Ground state of a quantum tree with nine Dirichlet ends

The wires are AB, BC, CD, DE, EF, EG, EH, GI, GJ, BO, CO, DO, EO, FO, FO, GO, HO, HO of length 1. On each, the Hamiltonian is −d²/dx². At an end marked O, ψ = 0. At the vertices A to J, ψ is continuous and its outgoing slopes add up to zero. Bound the lowest level λ₁.

Bounds are rounded outwards (lower ones down, upper ones up), and the tabulated energies are rounded up. Gaps come from the printed bounds.

The total length is 18, and cutting AB, GI or GJ would isolate a part from O, so rearrangement onto an interval with one free end gives λ₁ ≥ π²/1296 ≥ 0.00761.

The torsion function w solves −w″ = 1. Its vertex values, named after the vertices, obey Σ(own − neighbour's)/ℓ = Σℓ/2, summed over a vertex's wires, of lengths ℓ:

2A − 2B = 1
−2A + 6B − 2C = 3
−2B + 6C − 2D = 3
−2C + 6D − 2E = 3
−2D + 10E − 2F − 2G − 2H = 5
−2E + 6F = 3
−E + 4G − I − J = 2
−2E + 6H = 3
−2G + 2I = 1
−2G + 2J = 1

So (A, B, C, D, E, F, G, H, I, J) = (1251, 982, 888, 875, 930, 579, 1272, 579, 1541, 1541)/538.

wire | ℓ | w, with x from the first end | maximum | ∫w | ∫w²
AB | 1 | 1251/538 − x²/2 | 2.325 at A | 2.1586 | 4.6818
BC | 1 | 491/269 + 175x/538 − x²/2 | 1.878 at x = 175/538 | 1.8213 | 3.3209
CD | 1 | 444/269 + 128x/269 − x²/2 | 1.764 at x = 128/269 | 1.7218 | 2.9661
DE | 1 | 875/538 + 162x/269 − x²/2 | 1.808 at x = 162/269 | 1.7608 | 3.1028
EF | 1 | 465/269 − 41x/269 − x²/2 | 1.729 at E | 1.4857 | 2.2443
EG | 1 | 465/269 + 611x/538 − x²/2 | 2.364 at G | 2.1298 | 4.5711
EH | 1 | 465/269 − 41x/269 − x²/2 | 1.729 at E | 1.4857 | 2.2443
GI | 1 | 636/269 + x − x²/2 | 2.864 at I | 2.6976 | 7.2995
GJ | 1 | 636/269 + x − x²/2 | 2.864 at J | 2.6976 | 7.2995
BO | 1 | 491/269 − 713x/538 − x²/2 | 1.825 at B | 0.9960 | 1.2710
CO | 1 | 444/269 − 619x/538 − x²/2 | 1.651 at C | 0.9086 | 1.0540
DO | 1 | 875/538 − 303x/269 − x²/2 | 1.626 at D | 0.8965 | 1.0256
EO | 1 | 465/269 − 661x/538 − x²/2 | 1.729 at E | 0.9476 | 1.1484
FO | 1 | 579/538 − 155x/269 − x²/2 | 1.076 at F | 0.6214 | 0.4841
FO | 1 | 579/538 − 155x/269 − x²/2 | 1.076 at F | 0.6214 | 0.4841
GO | 1 | 636/269 − 1003x/538 − x²/2 | 2.364 at G | 1.2655 | 2.0687
HO | 1 | 579/538 − 155x/269 − x²/2 | 1.076 at H | 0.6214 | 0.4841
HO | 1 | 579/538 − 155x/269 − x²/2 | 1.076 at H | 0.6214 | 0.4841

For a positive function, the least value of −w″/w is a lower bound (Barta), so λ₁ ≥ 1/max w ≥ 0.3491. As a trial state, w gives λ₁ ≤ ∫w/∫w² ≈ 25.459/46.234, at most 0.5507.

Grounding one more vertex (ψ = 0 there) gives a lowest level of at most λ₂. The new torsion function peaks at 2.848 for A, 2.831 for B, 39/14 for C, 61/23 for D, 57/26 for E, 2.722 for F, 2.279 for G, 2.722 for H, 2.305 for I and 2.305 for J. With E grounded it has A = 57/26, B = 22/13, C = 18/13, D = 25/26, F = 1/2, G = 3/2, H = 1/2, I = 2, J = 2 and peaks at A, so Barta gives λ₂ ≥ 0.456.

The energy of w is 25.459/46.234 ≈ 0.5507, and its variance is 18/46.234 − 0.5507² ≈ 0.0861. Temple's inequality needs λ₂ above that energy, so 0.456 is of no use with w. Each further step solves −v″ = w and replaces w by v. The table gives its energy and variance, and Temple's bound both with λ₂ ≥ 0.456 and with λ₂ ≥ 0.648, which an exact count of levels proves.

step | upper | variance | lower, with 0.456 | with 0.648 | smaller gap/upper | time so far
1 | 0.5507 | 0.0861 | no bound | no bound | – | <1 ms
2 | 0.51087 | 0.00603 | no bound | 0.4668 | 8.6% | 3 ms
3 | 0.5010 | 0.00185 | no bound | 0.4884 | 2.5% | 5 ms
4 | 0.4969 | 0.00084 | no bound | 0.4913 | 1.1% | 8 ms

With the bound on λ₂ at 1.30 times the last energy, this converges slowly. On a wire of length ℓ, a solution of energy k² is fixed by its end values, which allows an exact count. The number of levels below k² is Σ⌊kℓ/π⌋ plus the number of negative Gaussian pivots of the vertex matrix with diagonal Σ cot kℓ and off-diagonals −1/sin kℓ.

Here every kℓ is below π, so only the pivots count.

k | pivots, A to J | count
0.7013 | 1.18, 1.52, 1.98, 2.34, 4.89, 3.06, 4.17, 2.90, 0.592, 0.00038 | 0
0.7014 | 1.18, 1.52, 1.97, 2.34, 4.89, 3.06, 4.17, 2.90, 0.592, −0.00016 | 1

The count alone gives 0.49182 ≤ λ₁ ≤ 0.49197.